Raising a lower bound a few operators at a time: 6 electrons in 6 orbitals of CN⁺ at 1.75 Å

CN⁺, with its nuclei 1.75 Å apart along z. We keep 6 electrons in 6 localized ROHF/cc-pVTZ orbitals of the triplet, and freeze the other 6. Filled in the mean field: 1 = s(N), 2 = px(N). Half filled: 3 = σ(C–N), 4 = py(C). Empty: 5 = px(C), 6 = py(N).

Let a_p and b_p remove an up and a down electron from orbital p, and E_pq = a_p†a_q + b_p†b_q. Then H = Σ h_pq E_pq + ½ Σ (pq|rs) (E_pq E_rs − δ_qr E_ps) is defined by these rounded integrals, with h_pq = h_qp and (pq|rs) = (qp|rs) = (rs|pq). Any others are set to zero. That can drop small repulsion integrals, apart from their mean field, which we add to h. With that and the rounding, this H is only a model of the active space. Energies are in millihartree.
h11 = −3979, h22 = −3447, h33 = −3102, h44 = −2480, h55 = −2405, h66 = −3416, h13 = 22, h25 = 228, h46 = −310
(11|11) = 693, (11|22) = 656, (11|33) = 503, (11|44) = 316, (11|55) = 313, (11|66) = 663, (22|22) = 667, (22|33) = 470, (22|44) = 314, (22|55) = 321, (22|66) = 611, (33|33) = 499, (33|44) = 424, (33|55) = 423, (33|66) = 478, (44|44) = 589, (44|55) = 529, (44|66) = 330, (55|55) = 585, (55|66) = 316, (66|66) = 686
(12|12) = 130, (13|13) = 96, (14|14) = 10, (15|15) = 10, (16|16) = 129, (23|23) = 21, (24|24) = 4, (25|25) = 42, (26|26) = 33, (34|34) = 24, (35|35) = 24, (36|36) = 23, (45|45) = 28, (46|46) = 50, (56|56) = 5
(11|13) = −44, (11|25) = −95, (11|46) = 92, (22|13) = −31, (22|25) = −96, (22|46) = 79, (33|13) = 7, (33|25) = −21, (33|46) = 8, (44|13) = 67, (44|25) = 50, (44|46) = −78, (55|13) = 61, (55|25) = 59, (55|46) = −66, (66|13) = −39, (66|25) = −84, (66|46) = 92
(12|15) = −33, (12|23) = −10, (12|35) = 7, (13|25) = 29, (13|46) = −23, (14|16) = 33, (14|34) = 6, (14|36) = −3, (15|23) = 6, (15|35) = 3, (16|36) = −16, (24|26) = 8, (24|45) = 6, (24|56) = −4, (25|46) = −36, (26|45) = −2, (26|56) = −8, (34|36) = −2, (45|56) = −8

E₀ is the lowest energy of this finite-basis H for 6 electrons with total spin 1. ⟨H⟩ is linear in the moments γ_pq = ⟨E_pq⟩ and Γ(pq|rs) = ⟨E_pq E_rs⟩ − δ_qr γ_ps, the spin-free one- and two-electron reduced density matrices (RDMs). As H is real, we can take the state to be real, with γ_pq = γ_qp and Γ(pq|rs) = Γ(rs|pq) = Γ(qp|sr). Minimizing ⟨H⟩ over all values of the moments that meet a chosen set of necessary conditions is a semidefinite program, and gives a lower bound (the variational 2-RDM method, or bootstrap).

Our operators are the excitations E_pq, the triplet excitations M_pq = √6 b_p†a_q, the singlet pairs S_pq = b_q a_p + b_p a_q, the triplet pairs T_pq = √6 a_q a_p, the hole pairs S† and T†, and c_p = √2 a_p and c†. The square roots only clear fractions. Averaging a state over all directions of its spin leaves γ and Γ unchanged, so we always do so, for trial states too. Then γ and Γ determine the averages of our operators' products. Normal ordering gives
⟨E_pq†E_rs⟩ = δ_pr γ_qs + Γ(qp|rs)
⟨M_pq†M_rs⟩ = 3δ_pr γ_qs − Γ(qp|rs) − 2Γ(qs|rp)
⟨S_pq†S_rs⟩ = Γ(pr|qs) + Γ(ps|qr)
For holes, add 2δ_pq w_rs + 2δ_rs w_pq − δ_ps w_rq − δ_rq w_ps to each Γ(pq|rs), where w = δ − γ.

The N-representability conditions that we impose are:
- Sum rules, two for the number of electrons and one for the total spin: Σ γ_pp = 6, Σ_r Γ(pq|rr) = 5γ_pq and Σ Γ(pq|qp) = −10.
- Box bounds: 0 ≤ γ_pp ≤ 2, 0 ≤ Γ(pp|qq) ≤ 4, and any other γ is within ±1 and Γ within ±2.
- ⟨A†A⟩ ≥ 0 for each single operator A above.
- The square O†O has ⟨O†O⟩ ≥ 0 for every real combination O of the operators in a chosen basis, so that their moment matrix ⟨A†B⟩ is positive semidefinite. It has a block for each type of operator, and the constant 1 counts as type E. Complete blocks give the P (S, T), Q (S†, T†) and G (E, M) conditions.

This H is small enough to diagonalize, so we do that first. To make a trial state, we take the main kets of the exact lowest state, and optimize and round their amplitudes. This trial state, which we don't normalize, gives an upper bound. In its kets, pq creates the singlet pair a_p†b_q† + a_q†b_p†, pp creates a_p†b_p†, and a lone p creates a_p†.
ψ = 20|11 46 2 3⟩ + 14|11 44 2 3⟩ − 7|11 26 3 4⟩ − 4|11 66 3 5⟩ − 2|11 66 2 3⟩ − |11 46 3 5⟩ + |14 33 2 6⟩
Its energy is U ≈ −13334.097. The orbitals hold 2.00, 0.98, 1.00, 1.21, 0.02 and 0.79 electrons. By the gap we mean U minus the lower bound, and by a gain or loss a rise or fall of the lower bound. We also solve with complete blocks beforehand, and use that bound and E₀ to judge our progress and decide when to stop.

We start with the operators that come nearest to annihilating ψ, those whose ⟨A†A⟩ in ψ is under 0.3 times its average over all states with this number and spin:
Block E: E12, E13, E14, E15, E16, E23, E25, E26, E32, E35, E45, E55, E65
Block M: M11, M12, M13, M14, M15, M16, M25, M35, M45, M46, M55, M65
Block S: S15, S22, S23, S25, S26, S33, S35, S45, S55, S56, S66
Block S†: S11†, S12†, S13†, S14†, S15†, S16†, S22†, S23†, S33†, S44†
Block T: T15, T25, T35, T45, T46, T56
Block T†: T12†, T13†, T14†, T15†, T16†, T46†
Block c: c5
Block c†: c1†
The bound is then −17368.

At each step we look for single operators or small groups that would rule out the current minimizer, and shortlist them, mainly by cheap estimates that use ψ. We try each candidate by solving again, and keep the one that raises the bound most per operator. Those that we show or work through are picked afterwards: the winner, and a sample that favours large gains and violations. Choices are made before rounding, and ties or very near ties are broken arbitrarily. Gains, losses and computed bounds follow from the rounded gaps, so a very small gain or loss shows as zero. Moments, matrix entries, weights and other diagnostics are each rounded from unrounded values, so they can disagree in the last digits, or show as zero when small. Numbers are computed in floating point unless they are called proved. Proved bounds are rounded outwards, and the windows between them come from the printed numbers. By the minimizer we mean the optimal moments, taken near their analytic centre if they aren't unique.

The dual solution is a certificate: it writes ⟨H⟩ as the bound plus nonnegative terms, such as weighted squares. A term's slack is its value in ψ, so the slacks add up to the gap and show where the bound, or ψ, falls short. In a tight certificate, an operator's square can therefore have a large weight only if the operator nearly annihilates ψ. A certificate's split into squares isn't unique, so squares that we quote in different places can come from different splits.

Step 1. The gap is 4034. We try 31 candidates, and show 8.
(a) The minimizer has Γ(13|66) = 2 (0.02 in ψ; coefficient −78 in ⟨H⟩, counting every term with this moment), Γ(55|66) = 1.99 (0.04 in ψ), γ33 = 0.67, γ55 = 1.12, γ66 = 1.00, Γ(13|31) = −0.50, Γ(13|55) = −0.45, Γ(55|55) = 0.23 and Γ(66|66) = 0.06. For O = E13 − E66 + 0.7 E55,
⟨O†O⟩ = [γ33 + Γ(13|31)] + [γ66 + Γ(66|66)] + 0.49[γ55 + Γ(55|55)] − 2Γ(13|66) + 1.4Γ(13|55) − 1.4Γ(55|66) = 0.17 + 1.06 + 0.66 − 4.00 − 0.63 − 2.79 = −5.53, against 0.75 in ψ.
Adding E66 would constrain Γ(13|66) and Γ(25|66), whose box-bound terms have slack 217 + 202 = 419. It gains 530.
(b) The minimizer has Γ(14|16) = −2 (0.00 in ψ; coefficient 66 in ⟨H⟩), γ11 = 1.24, γ44 = 0.97, Γ(11|44) = 1.73, Γ(11|66) = 0.53, Γ(14|41) = −0.95 and Γ(16|61) = −0.27. For O = M14 − 0.8 M61,
⟨O†O⟩ = [3γ44 − 2Γ(11|44) − Γ(14|41)] + 0.64[3γ11 − 2Γ(11|66) − Γ(16|61)] + 4.8Γ(14|16) = 0.40 + 1.88 − 9.60 = −7.32, against 2.3 in ψ.
Adding M61 would constrain Γ(16|16) and Γ(14|16), whose box-bound terms have slack 258 + 132 = 390. It gains 253.
(c) The minimizer has Γ(46|46) = −2 (−0.07 in ψ; coefficient 50 in ⟨H⟩) and Γ(26|45) = 2 (−0.05 in ψ; coefficient −4 in ⟨H⟩). For A = M64, B = M25 and C = M46,
⟨A†A⟩ = 3γ44 − 2Γ(44|66) − Γ(46|64) = 1.95
⟨A†B⟩ = −Γ(25|46) − 2Γ(26|45) = −6, ⟨B†B⟩ = 3γ55 − 2Γ(22|55) − Γ(25|52) = 1.66
⟨A†C⟩ = −3Γ(46|46) = 6, ⟨B†C⟩ = −2Γ(24|65) − Γ(25|64) = 1.71, ⟨C†C⟩ = 3γ66 − 2Γ(44|66) − Γ(46|64) = 2.02
So O = A + 0.8B − 0.8C has ⟨O†O⟩ = −17, against 1.3 in ψ.
Adding M64 would constrain Γ(25|46), Γ(46|46), Γ(13|46) and Γ(26|45), whose box-bound terms have slack 130 + 97 + 91 + 8 = 326. It gains 82.
Gains from other candidates: E31 → 113; E64 and E66 → 923; M44 → 254; M51 → 133; S66† → 414.
We keep E66, which counts the electrons in py(N).

Step 2. The gap is 3504. We try 31 candidates, and show 13.
(a) The minimizer has Γ(13|25) = −2 (0.00 in ψ; coefficient 58 in ⟨H⟩), γ11 = 1.07, γ55 = 1.15, Γ(13|31) = −0.37 and Γ(25|52) = −0.75. For O = E25 + 0.9 E31,
⟨O†O⟩ = [γ55 + Γ(25|52)] + 0.81[γ11 + Γ(13|31)] + 1.8Γ(13|25) = 0.40 + 0.57 − 3.60 = −2.63, against 0.83 in ψ.
Adding E31 would constrain Γ(13|25), whose box-bound term has slack 116. It gains 148.
(b) The minimizer has Γ(25|64) = 2.00 (0.00 in ψ; coefficient −72 in ⟨H⟩) and Γ(25|44) = −2 (0.04 in ψ; coefficient 100 in ⟨H⟩). For A = E46, B = E25 and C = E44,
⟨A†A⟩ = γ66 + Γ(46|64) = 0.07
⟨A†B⟩ = Γ(25|64) = 2.00, ⟨B†B⟩ = γ55 + Γ(25|52) = 0.40
⟨A†C⟩ = γ46 + Γ(44|46) = 2.14, ⟨B†C⟩ = Γ(25|44) = −2, ⟨C†C⟩ = γ44 + Γ(44|44) = 0.96
So O = A − 0.9B − 0.9C has ⟨O†O⟩ = −10, against 0.9 in ψ.
Adding E44 and E46 would constrain Γ(44|46), Γ(25|44), Γ(13|44), Γ(46|66) and Γ(13|64), whose box-bound terms have slack 380 + 306 + 198 + 151 + 86 = 1121. They gain 1290, and separately they gain 438 and 311.
(c) The minimizer has Γ(25|44) = −2 (0.04 in ψ; coefficient 100 in ⟨H⟩) and Γ(24|45) = −2 (−0.01 in ψ; coefficient 12 in ⟨H⟩). For A = S24, B = S45 and C = S56,
⟨A†A⟩ = Γ(22|44) + Γ(24|42) = 0.96
⟨A†B⟩ = Γ(24|45) + Γ(25|44) = −4, ⟨B†B⟩ = Γ(44|55) + Γ(45|54) = 0.11
⟨A†C⟩ = Γ(25|46) + Γ(26|45) = 4, ⟨B†C⟩ = Γ(45|56) + Γ(46|55) = 0.21, ⟨C†C⟩ = Γ(55|66) + Γ(56|65) = 0.41
So O = A + 0.8B − 0.7C has ⟨O†O⟩ = −11, against 1.0 in ψ.
Adding S24 would constrain Γ(25|44), Γ(25|46), Γ(22|46), Γ(24|62) and 2 more, whose box-bound terms have slack 306 + 130 + 129 + 25 + 32 = 622. It gains 126.
Gains from other candidates: E44 → 438; E44 and E64 → 1141; E46 → 311; M51 → 141; M61 → 255; S11 → 318; S44 → 181; S46 → 230; S46† → 487; S66† → 382.
We keep E44 and E46. The new certificate has E44 in the square of E44 − 0.78 E66 + 0.76 E55 + 0.35 E13 + …, with weight 131, and its cross terms with E44 supply 93 of the coefficient 134 of Γ(13|44) in ⟨H⟩.

In tables, O combines the new operators, and perhaps some already in the basis, so that its square has a negative average at the minimizer.

Step 3. The gap is 2214. We try 31 candidates, and show 8.
The off-diagonal moments that lower the minimizer's energy most, relative to ψ, are Γ(22|46) = −2 (0.47 in ψ; coefficient 158 in ⟨H⟩), Γ(16|16) = −2 (0.00 in ψ; coefficient 129 in ⟨H⟩), γ25 = −0.53 (0.03 in ψ; coefficient 456 in ⟨H⟩) and Γ(11|46) = −0.23 (0.96 in ψ; coefficient 184 in ⟨H⟩).
The minimizer has Γ(22|46) = −2 (0.47 in ψ; coefficient 158 in ⟨H⟩) and Γ(33|46) = 2 (0.48 in ψ; coefficient 16 in ⟨H⟩). For A = E46, B = E64, C = E22 and D = E33,
⟨A†A⟩ = γ66 + Γ(46|64) = 0.87
⟨A†B⟩ = Γ(46|46) = −2, ⟨B†B⟩ = γ44 + Γ(46|64) = 0.94
⟨A†C⟩ = Γ(22|46) = −2, ⟨B†C⟩ = Γ(22|46) = −2, ⟨C†C⟩ = γ22 + Γ(22|22) = 1.51
⟨A†D⟩ = Γ(33|46) = 2, ⟨B†D⟩ = Γ(33|46) = 2, ⟨C†D⟩ = Γ(22|33) = 0.36, ⟨D†D⟩ = γ33 + Γ(33|33) = 1.76
So O = A + B + 0.8C − 0.7D has ⟨O†O⟩ = −13, against 3.2 in ψ.
Adding E22, E33 and E64 would constrain Γ(22|46), Γ(25|46), Γ(46|46), Γ(13|46) and 2 more, whose box-bound terms have slack 291 + 130 + 97 + 91 + 55 = 664. They gain 962, and separately they gain 450, 76 and 368.
Other candidates:
add | O | ⟨O†O⟩ | in ψ | gain
E22 | E22 − 0.9 E44 + 0.9 E46 | −5.3 | 0.44 | 450
E64 | E25 − 0.9 E64 | −2.2 | 1.1 | 368
M61 | M14 − 0.8 M61 | −7.5 | 2.3 | 267
S12 | S35 + 0.9 S12 | −3.4 | 0.79 | 108
S25† | S44† + 0.9 S25† | −6.1 | 0.91 | 212
S46† | S46† + 0.7 S11† + 0.7 S22† | −11 | 1.3 | 197
S66† | S66† − 0.9 S13† + 0.8 S44† | −11 | 0.8 | 374
We keep E22, which counts the electrons in px(N).

Step 4. The gap is 1764. We try 30 candidates, and show 10.
Slack in each block or other part of the certificate, leaving out any that rounds to zero: box bounds 1445, single operators 167, E 140, M 2, S 2, S† 2, T 6.
Terms with most slack, taking at most one from each block: 129(2 + Γ(16|16)) has 258; 66(2 − Γ(12|15)) has 132.
(a) The minimizer has Γ(13|46) = 2 (0.02 in ψ; coefficient −46 in ⟨H⟩), γ33 = 0.98, γ44 = 0.32, Γ(13|31) = −0.63 and Γ(46|64) = 0. For O = E13 − E64,
⟨O†O⟩ = [γ33 + Γ(13|31)] + [γ44 + Γ(46|64)] − 2Γ(13|46) = 0.35 + 0.32 − 4.00 = −3.33, against 1.7 in ψ.
Adding E64 would constrain Γ(25|46), Γ(46|46) and Γ(13|46), whose box-bound terms have slack 130 + 97 + 91 = 318. It gains 383.
(b) The minimizer has Γ(24|54) = −2 (0.00 in ψ; coefficient 12 in ⟨H⟩), Γ(45|45) = −2 (0.00 in ψ; coefficient 28 in ⟨H⟩), Γ(22|55) = 0.28, Γ(25|52) = 0.28, Γ(25|55) = −0.20, Γ(44|44) = 0.16 and Γ(55|55) = 0.16. For O = S44 + 0.7 S25 + 0.7 S55,
⟨O†O⟩ = 2Γ(44|44) + 0.49[Γ(22|55) + Γ(25|52)] + 0.98Γ(55|55) + 2.8Γ(24|54) + 2.8Γ(45|45) + 1.96Γ(25|55) = 0.32 + 0.27 + 0.16 − 5.60 − 5.60 − 0.39 = −10.84, against 0.9 in ψ.
Adding S44 would constrain Γ(46|46), Γ(45|45) and Γ(24|54), whose box-bound terms have slack 97 + 56 + 24 = 177. It gains 161.
Gains from other candidates: E36, E61 and E63 → 460; M43 and M63 → 92; M51 → 116; M61 → 302; S46 → 108; S35† → 106; S46† → 184; S66† → 383.
We keep E64, which moves an electron from py(C) to py(N).

Step 5. The gap is 1381. We try 30 candidates, and show 8.
Off the diagonal, the energy is lowered most by γ25 = −0.66 (0.03 in ψ; coefficient 456 in ⟨H⟩), γ46 = 0.92 (0.48 in ψ; coefficient −620 in ⟨H⟩) and Γ(16|16) = −2 (0.00 in ψ; coefficient 129 in ⟨H⟩).
add | O | ⟨O†O⟩ | in ψ | gain
E33 | E33 − 0.9 E64 − 0.8 E46 | −4.3 | 1.6 | 129
M32 | M15 − 0.8 M32 | −5.5 | 1.2 | 110
M51 | M15 − 0.8 M51 | −8.3 | 3.8 | 128
M61 | M14 − 0.8 M61 | −7.7 | 2.3 | 287
S11 | S11 + 0.9 S66 + 0.8 S55 | −8.9 | 4.1 | 268
S46 | S46 + 0.7 S22 − 0.7 S33 | −11 | 1.3 | 82
S25† | S25† − 0.8 S11† + 0.7 S44† | −11 | 1.0 | 204
S66† | S13† − S66† | −7.6 | 0.94 | 315
We keep S66†, which puts a singlet pair into py(N).

Step 6. The gap is 1066. We try 31 candidates, and show 8.
Slack by part: box bounds 845, single operators 86, E 112, M 3, S 3, S† 14, T 3.
(a) The minimizer has Γ(24|54) = −2 (0.00 in ψ; coefficient 12 in ⟨H⟩) and Γ(24|26) = −2 (0.00 in ψ; coefficient 16 in ⟨H⟩). For A = M24, B = M45, C = M62 and D = M56,
⟨A†A⟩ = 3γ44 − 2Γ(22|44) − Γ(24|42) = 1.51
⟨A†B⟩ = −3Γ(24|54) = 6, ⟨B†B⟩ = 3γ55 − 2Γ(44|55) − Γ(45|54) = 2.13
⟨A†C⟩ = −3Γ(24|26) = 6, ⟨B†C⟩ = −2Γ(25|46) − Γ(26|45) = −2.84, ⟨C†C⟩ = 3γ22 − 2Γ(22|66) − Γ(26|62) = 2.52
⟨A†D⟩ = −Γ(24|65) − 2Γ(25|64) = 0.90, ⟨B†D⟩ = −3Γ(45|65) = −6, ⟨C†D⟩ = −3Γ(26|56) = −1.31, ⟨D†D⟩ = 3γ66 − 2Γ(55|66) − Γ(56|65) = 1.06
So O = A − B − 0.8C − 0.7D has ⟨O†O⟩ = −31, against 3.3 in ψ.
Adding M24, M56 and M62 would constrain Γ(24|26), Γ(45|65), Γ(24|54) and Γ(26|45), whose box-bound terms have slack 32 + 32 + 24 + 8 = 96. They gain 99, and separately they gain 18, 24 and 15.
(b) The minimizer has Γ(14|16) = −2 (0.00 in ψ; coefficient 66 in ⟨H⟩) and Γ(24|26) = −2 (0.00 in ψ; coefficient 16 in ⟨H⟩). For A = S46†, B = S11† and C = S22†,
⟨A†A⟩ = 2 − γ44 − γ66 + Γ(44|66) + Γ(46|64) = 0.43
⟨A†B⟩ = 2Γ(14|16) = −4, ⟨B†B⟩ = 4 − 4γ11 + 2Γ(11|11) = 0.91
⟨A†C⟩ = 2Γ(24|26) = −4, ⟨B†C⟩ = 2Γ(12|12) = −0.83, ⟨C†C⟩ = 4 − 4γ22 + 2Γ(22|22) = 0.90
So O = A + 0.7B + 0.7C has ⟨O†O⟩ = −11, against 1.3 in ψ.
Adding S46† would constrain Γ(14|16), Γ(24|26), Γ(14|36) and Γ(34|36), whose box-bound terms have slack 132 + 32 + 12 + 8 = 184. It gains 232.
Gains from other candidates: E33 → 135; E61 → 115; M51 → 128; S44 → 90; S25† → 216; S55† → 88.
We keep S46†, which puts a singlet pair into py(C) and py(N). To see why S66† and S46† go together, note that S66†|11 44 2 3⟩ = −S46†|11 46 2 3⟩. These kets have amplitudes 14 and 20 in ψ, so they cancel in S66† + 0.7 S46†. Its square averages to 0.032 in ψ, against 0.94 for S66† alone. The new certificate has S46† in the square of S46† + 0.79 S66† + 0.65 S11† + 0.2 S44† + …, with weight 25, and its cross terms with S46† supply all of the coefficient 66 of Γ(14|16) in ⟨H⟩.

Step 7. The gap is 834. We try 29 candidates, and show 7.
Off the diagonal, the energy is lowered most by γ25 = −0.91 (0.03 in ψ; coefficient 456 in ⟨H⟩), Γ(22|46) = −0.46 (0.47 in ψ; coefficient 158 in ⟨H⟩) and Γ(12|15) = 2 (0.00 in ψ; coefficient −66 in ⟨H⟩).
add | O | ⟨O†O⟩ | in ψ | gain
E21 | E15 − 0.8 E21 | −2.6 | 0.65 | 148
E52 | E13 + 0.8 E52 | −2.1 | 0.63 | 199
M21 | M15 + 0.8 M21 | −7.9 | 2.0 | 130
M32 | M15 − 0.9 M32 | −6.6 | 1.5 | 111
S44 | S44 + S55 | −6.7 | 0.94 | 92
S25† | S11† − 0.9 S25† | −5.9 | 0.81 | 231
S55† | S13† + 0.9 S55† | −6.6 | 3.2 | 107
We keep S25†, which puts a singlet pair into px(N) and px(C).

Step 8. The gap is 603. We try 31 candidates, and show 7.
Slack by part: box bounds 422, single operators 70, E 78, M 2, S 3, S† 24, T 4.
Terms with most slack: 58(2 + Γ(13|25)) has 116; 32(2 − Γ(16|63)) has 64.
(a) The minimizer has Γ(45|45) = −2 (0.00 in ψ; coefficient 28 in ⟨H⟩) and Γ(45|65) = 2 (0.00 in ψ; coefficient −16 in ⟨H⟩). For A = S55, B = S44, C = S46 and D = S13,
⟨A†A⟩ = 2Γ(55|55) = 0.26
⟨A†B⟩ = 2Γ(45|45) = −4, ⟨B†B⟩ = 2Γ(44|44) = 0.77
⟨A†C⟩ = 2Γ(45|65) = 4, ⟨B†C⟩ = 2Γ(44|46) = 0.43, ⟨C†C⟩ = Γ(44|66) + Γ(46|64) = 0.67
⟨A†D⟩ = 2Γ(15|35) = −4, ⟨B†D⟩ = 2Γ(14|34) = 0.18, ⟨C†D⟩ = Γ(14|36) + Γ(16|34) = −0.09, ⟨D†D⟩ = Γ(11|33) + Γ(13|31) = 0.83
So O = A + 0.6B − 0.6C + 0.5D has ⟨O†O⟩ = −13, against 0.3 in ψ.
Adding S13, S44 and S46 would constrain Γ(45|45), Γ(45|65) and Γ(15|35), whose box-bound terms have slack 56 + 32 + 12 = 100. They gain 116, and separately they gain 13, 68 and 36.
(b) The minimizer has Γ(13|25) = −2 (0.00 in ψ; coefficient 58 in ⟨H⟩), γ22 = 0.85, γ33 = 0.96, Γ(13|31) = −0.80 and Γ(25|52) = 0.48. For O = E13 + 0.7 E52,
⟨O†O⟩ = [γ33 + Γ(13|31)] + 0.49[γ22 + Γ(25|52)] + 1.4Γ(13|25) = 0.16 + 0.65 − 2.80 = −1.99, against 0.48 in ψ.
Adding E52 would constrain Γ(13|25), whose box-bound term has slack 116. It gains 154.
Gains from other candidates: E54 → 88; M64 → 11; S44 → 68; S35† → 114; S55† → 105.
We keep E52, which moves an electron from px(N) to px(C). The new certificate has E52 in the square of E13 + 0.87 E44 + 0.72 E55 + 0.32 E52 + …, with weight 92, and its cross terms with E52 supply all of the coefficient 58 of Γ(13|25) in ⟨H⟩.

Step 9. The gap is 449. We try 30 candidates, and show 9.
Slack by part: box bounds 303, single operators 66, E 60, M 1, S 2, S† 14, T 3.
(a) The minimizer has Γ(45|45) = −2 (0.00 in ψ; coefficient 28 in ⟨H⟩), Γ(44|44) = 0.10 and Γ(55|55) = 0.06. For O = S44 + S55,
⟨O†O⟩ = 2Γ(44|44) + 2Γ(55|55) + 4Γ(45|45) = 0.20 + 0.12 − 8.00 = −7.68, against 0.94 in ψ.
Adding S44 would constrain Γ(45|45), whose box-bound term has slack 56. It gains 65.
(b) The minimizer has Γ(15|15) = −2 (0.00 in ψ; coefficient 10 in ⟨H⟩) and Γ(15|35) = −2 (0.00 in ψ; coefficient 6 in ⟨H⟩). For A = S55†, B = S11† and C = S13†,
⟨A†A⟩ = 4 − 4γ55 + 2Γ(55|55) = 2.91
⟨A†B⟩ = 2Γ(15|15) = −4, ⟨B†B⟩ = 4 − 4γ11 + 2Γ(11|11) = 0.28
⟨A†C⟩ = 2Γ(15|35) = −4, ⟨B†C⟩ = −2γ13 + 2Γ(11|13) = 0.01, ⟨C†C⟩ = 2 − γ11 − γ33 + Γ(11|33) + Γ(13|31) = 0.01
So O = A + 0.9B + 0.9C has ⟨O†O⟩ = −11, against 3.9 in ψ.
Adding S55† would constrain Γ(45|45), Γ(45|65), Γ(15|15) and Γ(15|35), whose box-bound terms have slack 56 + 32 + 20 + 12 = 120. It gains 91.
(c) The minimizer has Γ(45|65) = 2 (0.00 in ψ; coefficient −16 in ⟨H⟩), γ44 = 0.44, γ55 = 0.30, Γ(44|55) = 0.19, Γ(45|54) = −0.16, Γ(55|66) = 0.42 and Γ(56|65) = −0.29. For O = M65 + 0.9 M54,
⟨O†O⟩ = [3γ55 − 2Γ(55|66) − Γ(56|65)] + 0.81[3γ44 − 2Γ(44|55) − Γ(45|54)] − 5.4Γ(45|65) = 0.35 + 0.89 − 10.80 = −9.56, against 2.9 in ψ.
Adding M54 would constrain Γ(45|45) and Γ(45|65), whose box-bound terms have slack 56 + 32 = 88. It gains 78.
Gains from other candidates: E54 → 89; M33 → 11; M44 → 55; M51 → 28; M53 → 12; S36† → 66.
We keep S55†, which puts a singlet pair into px(C). The new certificate has S55† in the square of S55† + 0.95 S33† + 0.84 S44† − 0.48 S46† + …, with weight 8.3, and its cross terms with S55† supply all of the coefficient −16 of Γ(45|65) in ⟨H⟩.

Step 10. The gap is 358. We try 31 candidates, and show 12.
(a) The minimizer has Γ(24|62) = −2 (−0.44 in ψ; coefficient 16 in ⟨H⟩), Γ(22|46) = −0.43 (0.47 in ψ; coefficient 158 in ⟨H⟩), Γ(22|44) = 0.43, Γ(22|66) = 0.53, Γ(24|42) = −0.43 and Γ(26|62) = −0.53. For O = S24 + S26,
⟨O†O⟩ = [Γ(22|44) + Γ(24|42)] + [Γ(22|66) + Γ(26|62)] + 2[Γ(22|46) + Γ(24|62)] = 0.00 + 0.00 − 4.86 = −4.86, against 1.2 in ψ.
Adding S24 would constrain Γ(24|62), Γ(24|45) and Γ(26|45), whose box-bound terms have slack 25 + 24 + 8 = 57. It gains 69.
(b) The minimizer has Γ(34|63) = 2 (−0.31 in ψ; coefficient −4 in ⟨H⟩), Γ(33|46) = 2 (0.48 in ψ; coefficient 16 in ⟨H⟩), Γ(33|33) = 0.95 (0.00 in ψ), γ33 = 1.47, γ66 = 0.68, Γ(44|66) = 0.33 and Γ(46|64) = 0.33. For O = M33 + M46,
⟨O†O⟩ = [3γ33 − 3Γ(33|33)] + [3γ66 − 2Γ(44|66) − Γ(46|64)] − 2[Γ(33|46) + 2Γ(34|63)] = 1.56 + 1.05 − 12.00 = −9.39, against 3.6 in ψ.
Adding M33 would constrain Γ(33|46) and Γ(34|63), whose box-bound terms have slack 40 + 9 = 49. It gains 10.
(c) The minimizer has Γ(22|33) = 2.36 (0.98 in ψ), γ22 = 1.32, γ44 = 0.43 and Γ(22|22) = 0.68. For O = E33 − E64 − 0.8 E22,
⟨O†O⟩ = [γ33 + Γ(33|33)] + [γ44 + Γ(46|64)] + 0.64[γ22 + Γ(22|22)] − 2Γ(33|46) − 1.6Γ(22|33) + 1.6Γ(22|46) = 2.42 + 0.76 + 1.28 − 4.00 − 3.78 − 0.69 = −4.01, against 1.6 in ψ.
Adding E33 would constrain Γ(33|46), whose box-bound term has slack 40. It gains 91.
Gains from other candidates: the constant → 73; E36 → 66; M44 → 58; M54 → 23; M66 → 55; S16 and S36 → 50; S34† → 24; S36† → 64; T24 → 26.
We keep E33, which counts the electrons in σ(C–N). The new certificate has E33 in the square of E44 + 0.85 E55 − 0.65 E46 + 0.27 E13 + 0.2 E33 + …, with weight 93, and its cross terms with E33 supply 10 of the coefficient 14 of Γ(13|33) in ⟨H⟩.

Step 11. The gap is 266.5. We try 29 candidates, and show 7.
Off the diagonal, the energy is lowered most by Γ(11|25) = 1.09 (0.06 in ψ; coefficient −190 in ⟨H⟩), γ46 = 0.76 (0.48 in ψ; coefficient −620 in ⟨H⟩) and Γ(16|63) = 2 (0.02 in ψ; coefficient −32 in ⟨H⟩).
add | O | ⟨O†O⟩ | in ψ | gain
E36 | E36 − 0.9 E16 | −3.4 | 0.20 | 63.4
E62 | E45 − E62 | −3.4 | 0.39 | 8.8
M22, M33, M64 | M64 + 0.8 M33 − 0.6 M22 | −11 | 3.5 | 44.5
M44 | M25 − 0.8 M44 | −4.8 | 1.5 | 43.5
M64 | M25 + 0.9 M64 | −7.7 | 1.2 | 8.7
S24 | S24 − 0.9 S56 | −4.3 | 0.86 | 51.1
S36† | S16† − S36† | −4.3 | 0.41 | 66.3
We keep S36†, which puts a singlet pair into σ(C–N) and py(N).

Steps 12 to 16, showing only what we keep:
step | gap | add | O | ⟨O†O⟩ | in ψ | gain
12 | 200.2 | S24 | S24 − 0.9 S56 | −4.2 | 0.86 | 50.7
13 | 149.5 | S34† | S14† + S34† | −4.1 | 0.41 | 32.2
14 | 117.3 | S44, S46 | S55 + 0.8 S44 − 0.7 S46 | −4.2 | <0.01 | 33.4
15 | 83.9 | 1 | E55 + 0.8 E44 + 0.7 E25 − 1.3 | −0.26 | 0.22 | 16.8
16 | 67.1 | T24 | T56 − 0.8 T24 | −2.4 | 0.52 | 6.3

With 18 operators added, the bound is −13394.9 and the gap is 60.8. We stop here to keep the program small.

If a square averages to −v at the minimizer, forcing it up to zero should raise the bound by about kv²/2, where k is its stiffness. A new operator often gains more than that, since it allows other squares too. One extra solve gives the stiffness of every square: 1/k = gᵀ(∇²Φ)⁻¹g, where g is the gradient of that average with respect to the independent moments, and Φ = −μ Σ log det is the interior-point solver's barrier, summed over the blocks and scalar inequalities, at the central path's point with μ = gap/200. These estimates can be a poor guide, so we leave them out at steps where box bounds account for much of the gap.

To judge what completing one block would gain, we can add up kv²/2 over the negative eigenvectors that it would have at the last minimizer:
block | lowest eigenvalue | Σ kv²/2 | gain
E | −0.77 | 19 | 15.2
M | −1.7 | 24 | 21.5
S | −0.76 | 27 | 11.4
S† | −0.34 | 3.8 | 4.6
T | −0.64 | 4.1 | 3.3
T† | −0.21 | 1.3 | 1.1
Completing every block, which gives all of P, Q and G, would leave a gap of 32.3. Adding the T1 and T2 conditions as well, ⟨O†O + OO†⟩ ≥ 0 for every cubic O, would leave 15.06.

The sum-of-squares certificate for the conditions that we chose, rounded to rational numbers and verified in exact arithmetic, proves E₀ ≥ −13394.9. These are some of its main squares:
weight | operator | slack
186 | E44 + 0.98 E55 + 0.46 E25 − 1.21 + … | 4
131 | S11† − 0.26 S13† + 0.25 S22† + 0.25 S66† + … | 5
25 | S55 + 0.25 S44 + 0.2 S33 − 0.19 S46 + … | 0.03
20 | E66 + 0.8 E25 + 0.7 E46 − 1.19 + … | 6
19 | S44 − 0.76 S46 + 0.34 S66 + 0.2 S33 + … | 0.1
3.9 | S46† + 0.93 S66† + 0.47 S44† − 0.28 S33† + … | 0.4
Since S11† puts an electron into the nearly full s(N), it nearly annihilates ψ, and its square averages to about 0 there.
Since S55 takes an electron from the nearly empty px(C), it nearly annihilates ψ, and its square averages to about 0 there.
Note that E66|11 46 2 3⟩ = |11 46 2 3⟩. So this ket of ψ is annihilated by E66 − 1. Its square averages to 0.26 in ψ, against 0.84 for E66 alone.

With the trial state, we have proved −13394.9 ≤ E₀ ≤ −13334.0, a window of 60.9. Our earlier diagonalization gave E₀ ≈ −13338.9, so the lower bound is off by 56.0 and the upper by 4.9.